Gap of a valence-bond solid of spin 2

An infinite chain of sites A of spin 2 has H = Σhᵢ, with h = P(3) + 5P(4) on each bond, where P(J) projects two neighbours on total spin J. Bound the bulk gap Δ.

All bounds are rounded outwards (lower ones down, upper ones up). The percentage width comes from the printed bounds, as do the percentages after “at least”, which are rounded down.

The ground state Ω has n = 2 spin-½ singlets on AA, which caps J at 2, and is unique by the AKLT argument. With x = Sᵢ·Sᵢ₊₁:
AA: J = 0, 1, 2, 3, 4 has x = −6, −5, −3, 0, 4, so h = −(x + 6)(x + 5)(x + 3)(x − 14)/1260

Upper bounds. The single mode ΣuᵢSᵢᶻΩ is orthogonal to Ω. Sᵢᶻ raises a bond's total spin J by at most 1, so the bond costs K|uᵢ − uᵢ₊₁|², with K the product of the top J's probability, the mean squared matrix element and the first penalty. Correlations are ⟨SᵢᶻSⱼᶻ⟩ = (Sᵢ+1)(Sⱼ+1)/3 times −n/(n+2) for each bond between.
bond | J: probability | squared element | K | −n/(n+2)
AA | 0: 1/5, 1: 9/20, 2: 7/20 | 2 → 3: 4/5 | 7/25 | −1/2
For uᵢ = (−1)ⁱ a cell has energy 28/25 and squared norm 8, so Δ ≤ 7/50. Optimizing a plane wave that alters Ω's matrix-product tensors on 1, 2, 3, 4 sites (6, 28, 122, 552 parameters, 4 s) gives Δ ≤ 7/50, 0.1125, 0.1113, 0.1110 at a phase per cell of π. On 3 sites, waves with Sᶻ = 0, 1, 2 give 0.1113, 0.1113, 0.284.

On three sites the penalized spins of the two bonds overlap by 6j symbols. The lowest sectors of h₁ + h₂ with several states in which both bonds can be penalized:
sites | total spin | bond spins | overlaps | least nonzero level
AAA | 1 | 3 × 3 | [[1/5]] | 4/5
AAA | 2 | 3,4 × 3,4 | [[1/2,3√7/70], [3√7/70,1/70]] | (35E² − 190E + 84)(35E² − 230E + 264) = 0, E = (95 − √6085)/35
AAA | 3 | 3,4 × 3,4 | [[7/10,√21/14], [√21/14,1/14]] | (35E² − 173E + 30)(35E² − 247E + 300) = 0, E = 0.1800
AAA | 4 | 3,4 × 3,4 | [[1/2,√77/14], [√77/14,3/14]] | (7E − 31)(7E² − 53E + 50) = 0, E = (53 − √1409)/14
AAA | 5 | 3,4 × 3,4 | [[−1/2,√3/2], [√3/2,1/2]] | 4
Over all sectors, listed or not, the nonzero levels are at least 0.1799 on AAA. As H² ≥ Σ(hᵢ + hᵢ₊₁)² − Σhᵢ², and h² is at most its largest weight times h, H² ≥ γH holds with γ = 0.1799 + 0.1799 − 5, which is not positive.

Lower bounds. Let εₘ be the least nonzero level of m consecutive terms with open ends. Terms more than 1 apart commute, so their products are ≥ 0, and ‖h‖ ≤ 5. Squaring the block and adding its translates, as Knabe did, then gives Δ ≥ (mεₘ − 5)/(m − 1), which no length below makes positive. More flexibly, a semidefinite program makes Σᵢⱼhᵢhⱼ/(m − |i − j|) − γΣhᵢ/m + Y⊗1 − 1⊗Y ≥ 0 on the block, where Y acts on the excited states of m − 1 terms, within each total spin. Over all translates Y cancels and only distant products are missing, so H² ≥ γH and Δ ≥ γ.
m | largest matrix | εₘ ≥ | its total spin | unknowns in Y | γ | seconds
2 | 5 | 0.1799 | 3 | 2 | fails (≈ −0.82) | 0.03
3 | 17 | 0.1673 | 2 | 33 | fails (≈ −0.025) | 0.08
4 | 70 | 0.1444 | 3 | 552 | 0.1034 | 0.7
5 | 295 | 0.1449 | 2 | – | not run | 0.3

What mattered at m = 4. Each version of that inequality is limited by a worst block state (uncertified), whose products at distance 0, 1, … add up to about the best γ, in units of its energy. With Y = 0 it has 17, 33, 33, 17% of its energy on successive terms, whereas Y forces equal shares.
version | % of its energy in the leading parts of h | products by distance | γ
Y = 0 | P(3): 97, P(4): 3 | 1.108, −1.379, 0.162, 0.001 | none
no products beyond distance 1 | P(3): 96, P(4): 4 | 1.168, −1.378 | none
full | P(3): 98, P(4): 2 | 1.086, −1.149, 0.164, 0.002 | 0.1034

So 0.1034 ≤ Δ ≤ 0.1110, a width of 6.8% of the upper bound. The bound from the best explicit u above is too high by at least 26%. The level ε₅ exceeds Δ by at least 30%.